The transverse-field Ising model on an elongated pentagonal bipyramid, at Γ = 1

With Pauli matrices on 12 sites, H = C − Γ Σ Xᵢ and C = Σ J ZᵢZⱼ over 25 bonds:
J = 1 on the path 1–2–…–5, the path 6–7–…–10, 1–5, 1–6, 1–11, 2–7, 2–11, 3–8, 3–11, 4–9, 4–11, 5–10, 5–11, 6–10, 6–12, 7–12, 8–12, 9–12, 10–12
Bound the lowest energy E₀.

Bounds are rounded outwards (lower ones down, upper ones up), and the values g(b) are rounded down before they are summed. Errors come from the printed bounds.

C is least, −13, in 10 configurations, such as {3,5,6,7,9,11} down, which frustrates 1–2, 3–11, 5–11, 6–7, 8–12, 10–12. So −13 − 12×1 = −25 ≤ E₀ ≤ −13. Give each site half of its bonds' energy, of size at most ½Σ|J|. Xᵢ anticommutes with that, so E₀ ≥ −10×√(1² + 2²) − 2×√(1² + 2.5²) ≥ −27.746. That ignores frustration. Sharing out only 0.3C, and bounding the rest by C's minimum, E₀ ≥ −0.7×13 − 10×√(1² + 0.6²) − 2×√(1² + 0.75²) ≥ −23.262.

No off-diagonal element is positive, so E₀ ≥ min Hψ/ψ over configurations, for any ψ > 0 (Barta). Take ψ = r^(C/2) with r = 0.733. If flipping site i raises C by 2bᵢ, then Hψ/ψ = Σ g(bᵢ) with g(b) = −b/2 − 0.733ᵇ, which is at least −2.712 at b = 5, −2.289 at 4, −1.894 at 3, −1.538 at 2, −1.233 at 1, −1 at 0, −0.865 at −1, −0.862 at −2, −1.04 at −3, −1.465 at −4, −2.226 at −5. The worst configuration at each value of C:
C | configurations | down spins of the worst | Hψ/ψ
−13 | 10 | {3,5,6,7,9,11} | 2g(4) + 8g(2) + 2g(1) ≥ −19.348
−11 | 40 | {2,4,5,6,8} | 3g(4) + 5g(2) + g(1) + 2g(0) + g(−1) ≥ −18.655
−9 | 120 | {2,4,6,8,11} | 3g(4) + 4g(2) + g(1) + 2g(0) + g(−1) + g(−2) ≥ −17.979
−7 | 200 | {2,4,6,8} | 4g(4) + 2g(2) + 2g(0) + 2g(−1) + 2g(−2) ≥ −17.686
−5 | 452 | {2,6,8,11} | 2g(4) + g(3) + 4g(2) + g(−1) + 4g(−2) ≥ −16.937
−3 | 710 | {2,3,5,6} | 2g(4) + 3g(2) + g(1) + 3g(0) + g(−2) + g(−3) + g(−4) ≥ −16.792
−1 | 670 | {2,5,6,11} | 2g(4) + 2g(2) + g(1) + 4g(0) + g(−3) + 2g(−4) ≥ −16.857
1 | 640 | {2,5,6} | 3g(4) + g(2) + 2g(0) + g(−1) + 2g(−2) + g(−3) + 2g(−4) ≥ −16.964
3 | 450 | {2,6,11} | g(4) + g(3) + 2g(2) + 2g(0) + 3g(−2) + g(−3) + 2g(−4) ≥ −15.815
5 | 276 | {1,2,4} | g(4) + 2g(2) + g(1) + 2g(0) + 3g(−2) + 2g(−4) + g(−5) ≥ −16.34
7 | 260 | {1,3,11} | 3g(2) + g(1) + 2g(0) + 2g(−2) + 3g(−4) + g(−5) ≥ −16.192
9 | 130 | {1,3} | 2g(4) + g(0) + g(−1) + 4g(−2) + 3g(−4) + g(−5) ≥ −16.512
11 | 80 | {1,11} | g(3) + g(2) + 2g(0) + 3g(−2) + 4g(−4) + g(−5) ≥ −16.104
13 | 30 | {1,2} | 2g(2) + g(−1) + 4g(−2) + 4g(−4) + g(−5) ≥ −15.475
15 | 6 | {11} | g(5) + 5g(−2) + 5g(−4) + g(−5) ≥ −16.573
17 | 20 | {1} | g(4) + 3g(−2) + g(−3) + 6g(−4) + g(−5) ≥ −16.931
25 | 2 | {} | 10g(−4) + 2g(−5) ≥ −19.102
So Barta's bound is E₀ ≥ −19.348.

The eigenvector certifies −17.14626 ≤ E₀ ≤ −17.14625. It has mean X ≈ 0.66, and weight ≈ 0.21 on the 10 minima of C. Optimized Barta and Rayleigh bounds, with sizes counted after symmetry, and errors from that upper end relative to the 4.14625 that it gains below −13:
  log ψ ∝ C (1 parameter): −19.327 (53%) and −16.862 (6.9%)
  a weight per bond (3 parameters): −18.592 (35%) and −16.987 (3.8%)
  + ZᵢZⱼ at distance 2 (6 parameters): −17.766 (15%) and −17.110 (0.87%)
  + all ZᵢZⱼ (8 parameters): −17.665 (13%) and −17.115 (0.75%)
  + any function of each bᵢ (13 parameters): −17.309 (3.9%) and −17.1366 (0.23%)
Minimizing ⟨H⟩ subject only to ⟨O†O⟩ ≥ 0 needs no enumeration. It gives −18.149 (24%; 26 moments) with O spanned by 1 and single Paulis, −18.149 (24%; 59 moments) with bond ZZ too and −17.539 (9.5%; 384 moments, 0.7 s) with all bond strings.

The two simple lower bounds at other fields, each retuned, with wC shared out among the sites and the rest bounded by C's minimum:
Γ | w | anticommutation ≥ | r | Barta ≥ | E₀ ≤
0.25 | 0.05 | −15.61 | 0.545 | −13.92 | −13.21
3 | 0.85 | −43.79 | 0.869 | −39.76 | −37.84
10 | 1 | −122.60 | 0.9535 | −121.36 | −120.59